A Delsarte–Yudin test of the 3-element subsets of 11 objects as a ground state of −r on S⁹

N = 165 classical particles lie on the unit sphere in ℝ¹⁰, and r is the chord between two. The energy E sums −r over all 13530 pairs, and E₀ is its minimum. The candidate is the vectors in ℝ¹¹ with 3 entries 8 and 8 entries −3, normalized, in the hyperplane of zero sum.

Bounds are rounded outwards (lower ones down, upper ones up). Unlike other decimals, differences from a bound (also as percentages) use its printed value, and shares of the slack are rounded so that they add up.

Each has squared length 264. Moving j of the positive entries, in C(3, j) C(8, j) ways, lowers the dot product by 121j, so the inner product of the unit vectors is 1 − (11/24)j.

With t = x·y = 1 − r²/2, a pair has f(t) = −(2 − 2t)^(1/2). The zonal polynomials of S⁹ are P₁ = t, P₂ = (10t² − 1)/9, P₃ = (4t³ − t)/3, P₄ = (56t⁴ − 24t² + 1)/33, P₅ = (224t⁵ − 140t³ + 15t)/99, P₆ = (1344t⁶ − 1120t⁴ + 210t² − 5)/429, … Decimals are calculated from unrounded values, and then rounded.
t | partners n | f | P₂ | P₃ | P₄ | P₅
−3/8 | 56 | −1.658312 | 13/288 | 7/128 | −59/1536 | 1/1024
1/12 | 84 | −1.354006 | −67/648 | −35/1296 | 197/7776 | 827/69984
13/24 | 24 | −0.9574271 | 557/2592 | 325/10368 | −4603/124416 | −0.037169
So E/N = ½ Σ n f = −114.7901. The candidate's structure factors S_k = 1 + Σ n P_k are S₁ = 0, S₂ = 0, S₃ = 275/108, S₄ = 77/864, S₅ = 13475/11664, S₆ = 68959/89856, so it's a 2-design. Any configuration's S_k are sums of squares, and for h = Σ c_k P_k,
2E/N = 165c₀ − h(1) + Σ n (f − h) + Σ_(k≥1) c_k S_k.
A bound needs h ≤ f and c₁, c₂, … ≥ 0.

Interpolating f at its own −3/8, −3/8, 1/12, 1/12, 13/24, 13/24 gives Newton coefficients −1.658312, 0.6030227, 0.1329113, 0.06517336, 0.06419827, 0.07971834, and h = −1.395005 + 0.7344184 P₁ + 0.1838866 P₂ + 0.09679255 P₃ + 0.03978849 P₄ + 0.03523266 P₅. It proves E₀/N ≥ −114.936, and misses the candidate by (c₃S₃ + c₄S₄ + c₅S₅)/2 ≈ 0.15.

In an ideal 5-design, the 164 partners would have Σt = −1, Σt² = 31/2, Σt³ = −1, Σt⁴ = 25/8, Σt⁵ = −1. Gauss quadrature puts them at the roots of 80t³ + 36t² − 14t − 3, that is at −0.6329, −0.1686, 0.3515, with weights 13.05, 88.05, 62.89. Let h touch f nearby. The divided differences of f at −2/3, −2/3, −1/3, −1/3, 1/3, 1/3 are
order 0: −1.825742, −1.825742, −1.632993, −1.632993, −1.154701, −1.154701
order 1: 0.5477226, 0.5782461, 0.6123724, 0.7174389, 0.8660254
order 2: 0.0915706, 0.102379, 0.1575997, 0.2228797
order 3: 0.03242533, 0.05522071, 0.09791993
order 4: 0.02279538, 0.04269922
order 5: 0.01990384
Newton's products expand as
t + 2/3 = 2/3 + P₁
(t + 2/3)² = 49/90 + (4/3) P₁ + (9/10) P₂
(t + 2/3)²(t + 1/3) = 17/54 + (41/36) P₁ + (3/2) P₂ + (3/4) P₃
(t + 2/3)²(t + 1/3)² = 709/3240 + (17/18) P₁ + (59/35) P₂ + (3/2) P₃ + (33/56) P₄
(t + 2/3)²(t + 1/3)²(t − 1/3) = 209/9720 + (839/4536) P₁ + (64/105) P₂ + (101/96) P₃ + (55/56) P₄ + (99/224) P₅
So h = −1.395114 + 0.731956 P₁ + 0.1816099 P₂ + 0.07945257 P₃ + 0.0329814 P₄ + 0.008796785 P₅. The slack f − h = (t + 2/3)²(t + 1/3)²(t − 1/3)² f⁽⁶⁾(ξ)/720 is nonnegative, like every derivative of f. Hence E₀/N ≥ (165c₀ − h(1))/2 ≈ (165 × (−1.395114) − (−0.36032))/2, and
−114.917 ≤ E₀/N ≤ −114.790.

These bounds differ by 0.127, which is 30% of the 0.418 saved over random positions. Of the slack, under 0.1% comes from t = −3/8, 3.1% from t = 1/12, 11.8% from t = 13/24, 79.9% from S₃, 1.2% from S₄ and 4.0% from S₅. The candidate is not a ground state: numerical descent reaches a verified E/N ≤ −114.912, which is below the candidate's E/N by 0.122, or 96% of the gap. So −114.917 ≤ E₀/N ≤ −114.912.

Lower degrees give −116.4 (degree 1, contacts at −0.006), −115.35 (degree 2, contacts at −1, 0.089), −114.96 (degree 3, contacts at −0.337, 0.279) and −114.93 (degree 4, contacts at −1, −0.259, 0.322).